A two-dimensional donor with Rashba coupling, in an in-plane Zeeman field

In effective atomic units, H = ½p² + ½(σ_xp_y − σ_yp_x) − 2σ_x − 1/r, with Pauli matrices σ. Enclose E, the lowest level with even parity under x → −x combined with σ_x, in the 2D continuum.

Bounds are rounded outwards (lower ones down, upper ones up), and each ε up to which W ≥ 0 is proved is rounded down. Gaps and percentages come from the printed numbers.

Without the attraction, H₀ has the lowest band ½p² − √((½p_y − 2)² + (½p_x)²). At its minimum the spin lies along the field, and the energy is E₀ = −0.5²/2 − 2 = −2.125. Below, a label (m, spin) stands for its normalized projection on the mirror sector, so that m = 0 with ↑ has the spinor (|↑⟩ + |↓⟩)/√2.

Absorbing the coupling into a matrix gauge field costs at most (0.25 + 0.25)/2, so the diamagnetic inequality gives E ≥ −2 − 0.25 − 2 = −4.25. Giving 0.395p² to the attraction puts its lowest level in this sector, n = 1/2, at −2/0.79. Then the band of H₀ − 0.395p² starts at −0.5²/0.42 − 2 = −109/42. Together, E ≥ −5.127. From above, the trial function e^(−λr) with n, m, spin = 1/2, 0, ↑ has ⟨H⟩ = 0.5λ² − 2λ − 2, and λ = 2 gives E ≤ −4.

To prove E ≥ ε, show that H − ε has no negative eigenvalue. For a share t of the kinetic energy, write H − ε = [t(p² + λ²)/2 − 1/r] + W. The bracket is diagonal in the Sturmians, which are Coulomb functions with the common exponent λ and ⟨1/r⟩ = 1. Its entries are tλn − 1, with n = radial nodes + |m| + ½, so only the first few are negative. If W ≥ 0, then W ≥ WP(PWP)⁻¹PW for any projector P (Aronszajn), and with P on a few Sturmians that leaves a finite matrix. For one function φ, with w = ⟨s, Wφ⟩ on each Sturmian s, the determinant changes sign, so that one negative eigenvalue is lifted, if ⟨φ, Wφ⟩ + Σw²/(tλn − 1) < 0. Sturmians left out of a table have w = 0.

Take t = 0.73, λ = 2.2 and ε = −4.276. Then the band of H₀ − 0.365p² starts at −0.5²/0.54 − 2 = −133/54. That is at least ε + tλ²/2 = −2.5094, so W ≥ 0. For the single Sturmian φ with n, m, spin = 1/2, 0, ↑,
  Wφ = [0.297/r + 1.856 + ½(σ_xp_y − σ_yp_x) − 2σ_x]φ.
The table has each operator's element between s and φ at λ = 1. By scaling, w is their sum with the weights 1.856/2.2 ≈ 0.84364, 0.5 and −2/2.2 ≈ −0.90909, plus 0.297 for s = φ.
s (n, m, spin) | overlap | σ_xp_y − σ_yp_x | σ_x | w | tλn − 1 | w²/(tλn − 1)
1/2, 0, ↑ | 1/2 | 0 | 1/2 | 0.2643 | −0.197 | −0.3546
3/2, 0, ↑ | −1/2 | 0 | −1/2 | 0.03273 | 1.409 | 7.6e-4
3/2, 1, ↓ | 0 | √2/2 | 0 | 0.3536 | 1.409 | 0.08874
The last column and ⟨φ, Wφ⟩ = 0.2643 add up to −8.0e-4 < 0. That lifts the bracket's only negative entry, so E ≥ −4.276.

A mixture φ = Σ c·s does better, at t = 0.59, λ = 2.5 and ε = −4.2. Then the band of H₀ − 0.295p² starts at −0.5²/0.82 − 2 = −189/82. That covers ε + tλ²/2 = −2.35625. With ⟨X⟩ for ⟨s, Xφ⟩ at λ = 2.5,
  w = ⟨s, Wφ⟩ = 1.025·n·c + 1.075⟨1⟩ + 0.5⟨σ_xp_y − σ_yp_x⟩ − 2⟨σ_x⟩.
s (n, m, spin) | c | ⟨1⟩ | ⟨σ_xp_y − σ_yp_x⟩ | ⟨σ_x⟩ | w | tλn − 1 | w²/(tλn − 1)
1/2, 0, ↑ | 15 | 3.200 | −1.414 | 3.200 | 4.021 | −0.2625 | −61.59
3/2, 0, ↑ | −1 | −3.600 | 0 | −3.600 | 1.793 | 1.2125 | 2.651
3/2, 1, ↑ | −1 | −0.6000 | 0 | −1.200 | 0.2175 | 1.2125 | 0.039
3/2, 1, ↓ | −2 | −1.2000 | 10.607 | −0.60000 | 2.139 | 1.2125 | 3.773
5/2, 0, ↑ | 0 | 0.40000 | 1.4142 | 0.40000 | 0.3371 | 2.6875 | 0.042
5/2, 1, ↑ | 0 | 0.3464 | 0 | 0.6928 | −1.013 | 2.6875 | 0.38
5/2, 1, ↓ | 0 | 0.6928 | −1.225 | 0.3464 | −0.5605 | 2.6875 | 0.12
5/2, 2, ↓ | 0 | 0 | −1.732 | 0 | −0.8660 | 2.6875 | 0.28
Here Σ cw = 54.03 and the last column sums to −54.31. Their total is negative, so E ≥ −4.2.

Now P takes all Sturmians with n ≤ N. The upper bound is Rayleigh–Ritz's in the same shells, with its own λ, and both are checked in interval arithmetic.
N | functions | λ | t | lower | upper | gap/binding | seconds, given λ
1/2 | 1 | 2.1 | 0.77 | −4.271 | −4.00 | 0.13 | 0.009
3/2 | 4 | 2.5 | 0.59 | −4.1803 | −4.1724 | 0.0038 | 0.009
5/2 | 9 | 2.5 | 0.597 | −4.177575 | −4.17727 | 1.5e-4 | 0.01
9/2 | 25 | 2.5 | 0.59 | −4.17750755 | −4.17750735 | 9.7e-8 | 0.01
The binding energy obeys 2.05250735 ≤ E₀ − E ≤ 2.05250755, and relative gaps use its lower end. The earlier lower bounds fall short of the best upper one by 3.5% (diamagnetic inequality), 46% (shared kinetic energy), 4.8% (one-function projection) and 1.1% (mixture).

Perturbation theory from −2 adds −2 at first order, and −0.25 (|m| = 1) at second order. Its total, −4.2500, is below the best lower bound by 3.5% of the binding energy.

At N = 5/2 and λ = 2.5, a small t leaves more Sturmians with tλn < 1, and a large t makes W ≥ 0 fail sooner:
t | 1/(tλ) | W ≥ 0 is proved up to ε = | lower
0.06 | 6.67 | −2.321 | none found
0.1 | 4.00 | −2.452 | none found
0.3 | 1.33 | −3.117 | −4.17817
0.597 | 0.670 | −4.176 | −4.177575
0.79 | 0.506 | −5.064 | −5.065

The best Ritz function's moments (uncertified), with the first trial's in brackets, are ⟨1/r⟩ ≈ 4.06 (4.00), ⟨r⟩ ≈ 0.490 (0.500), ⟨σ_xp_y − σ_yp_x⟩ ≈ −0.705 (0) and ⟨σ_x⟩ ≈ 0.987 (1.00). The weights of abs(m) = 0, 1 and 2 are 0.95136, 0.04831 and 3.3e-4.

Other levels, bounded the same way:
sector | level | lower | upper | level − E ≥ | ≤
odd mirror parity | 1 | −2.3768 | −2.3767 | 1.8007 | 1.8009

The sector's lowest level of H + gσ_x is concave in g, and its slope is the mean ⟨σ_x⟩. So the chords between lower bounds at ±g and E ≤ −4.17750735 enclose that mean.
g | lower at g | lower at −g | mean ≥ | ≤
0.6 | −3.58715054 | −4.77059926 | 0.9839 | 0.9885
0.06 | −4.11832512 | −4.23671651 | 0.98637 | 0.98682
0.006 | −4.17158809 | −4.18342728 | 0.98654 | 0.98666